The saturation field of the spin-3/2 Heisenberg J₁–J₂ chain with biquadratic and bicubic exchange

Each site n ∈ ℤ has a spin Sₙ of length 3/2 (ħ = 1), and

H = H₀ − h Sᶻ_total, with H₀ = Σₙ [Sₙ·Sₙ₊₁ + 2 Sₙ·Sₙ₊₂ − 0.1 (Sₙ·Sₙ₊₁)² − 0.2 (Sₙ·Sₙ₊₂)² + 0.02 (Sₙ·Sₙ₊₁)³].

Bracket h_sat, the least h at which the polarized state is a ground state.

Bounds and percentage ranges are rounded outwards (lower ends down, upper ends up), but values after ≈ are rounded to the nearest. Excesses come from the printed numbers.

The polarized state has ⟨H₀⟩ = 9/4 + 2 × 9/4 − 0.1 × 81/16 − 0.2 × 81/16 + 0.02 × 729/64 = 17469/3200 per site. A magnon (one spin lowered by a step) of momentum k costs h + T(k), with T(k) = −7.88625 + 2.78625 cos k + 5.1 cos 2k.

With u = cos k, h + T = h + 10.2u² + (2229/800)u − 10389/800. This is h at k = 0 and h − 5.5725 at k = π. Over all k, the largest root in h occurs at k ≈ 0.544π. Below it a magnon lowers the energy, so h_sat ≥ h₁ = 114688467/8704000 ≈ 13.17652.

N magnons that change H₀ by E prove h_sat ≥ −E/N. A site named twice is lowered twice. On Bloch sums of the magnon pairs S₁S₁, S₁S₃, S₁S₄ and S₁S₅ with momentum 0, H₀ changes by [[−19.6725, 4.2√3, 0, 0], [4.2√3, −14.8725, 2.78625, 5.1], [0, 2.78625, −15.7725, 2.78625], [0, 5.1, 2.78625, −15.7725]], with lowest level at most −25.9942, so h_sat ≥ 12.9971, not yet above h₁. Each row below limits the span from the first magnon to the last, in sites, which cramps the larger N.

N | greatest span | states | momentum | mean span | h_sat ≥ | above h₁?
2 | 48 | 49 | 0 | 2.7 | 13.4384 | yes
3 | 24 | 325 | 0.54π | 9.1 | 13.3561 | yes
4 | 12 | 454 | 0 | 7.1 | 13.1862 | yes
5 | 8 | 478 | 0.55π | 5.5 | 12.5353 | no
6 | 6 | 392 | π | 4.4 | 11.6762 | no

The two magnons favour S₁S₁ (36%), S₁S₃ (27%) and S₁S₅ (11%), with the rest spread over other configurations.

From above, H is the sum of the translates of

K = (1/2) (S₁·S₂ + S₂·S₃) + 2 S₁·S₃ − (1/20) [(S₁·S₂)² + (S₂·S₃)²] − (1/5) (S₁·S₃)² + (1/100) [(S₁·S₂)³ + (S₂·S₃)³] − h[(1/3) (Sᶻ₁ + Sᶻ₂ + Sᶻ₃)],

whose polarized state lies below all its states with 1, 2, 3 and 4 magnons beyond h ≈ 17.390, 18.024, 16.319 and 12.239 respectively (no larger number needs more than the highest of these), so h_sat ≤ 18.024. Longer runs of sites, and added terms that cancel between translates, give these upper bounds:

cluster | equal shares | best terms added | excess over 13.4384 | time
S₁S₂S₃ | 18.024 | 14.000 | 4.2% | 0.1 s
S₁…S₄ | 14.414 | 13.907 | 3.5% | 0.2 s

So 13.4384 ≤ h_sat ≤ 13.907, which exceeds h₁ by 1.9 to 5.6%. The lower bound comes from the row with N = 2 and greatest span 48, and the upper from the row S₁…S₄, by separate certificates that are not printed.

With coupling g on (Sₙ·Sₙ₊₁)³, and 2, 3 and 4 magnons kept within spans of only 32, 16 and 10 sites, which can understate or hide their binding:

g | h₁ | reached at | from 2 to 4 magnons | best upper bound on S₁…S₄
0.01 | 454091427/34816000 ≈ 13.0426 | k ≈ 0.542π | 13.2729 (N = 2) | 13.7236
0.03 | 463440123/34816000 ≈ 13.3111 | k ≈ 0.545π | 13.6065 (N = 2) | 14.0913
0.04 | 29259387/2176000 ≈ 13.4464 | k ≈ 0.547π | 13.7775 (N = 2) | 14.2772
0.06 | 119410443/8704000 ≈ 13.7190 | k ≈ 0.551π | 14.1275 (N = 2) | 14.6535
0.08 | 7612947/544000 ≈ 13.9944 | k ≈ 0.555π | 14.4882 (N = 2) | 15.0356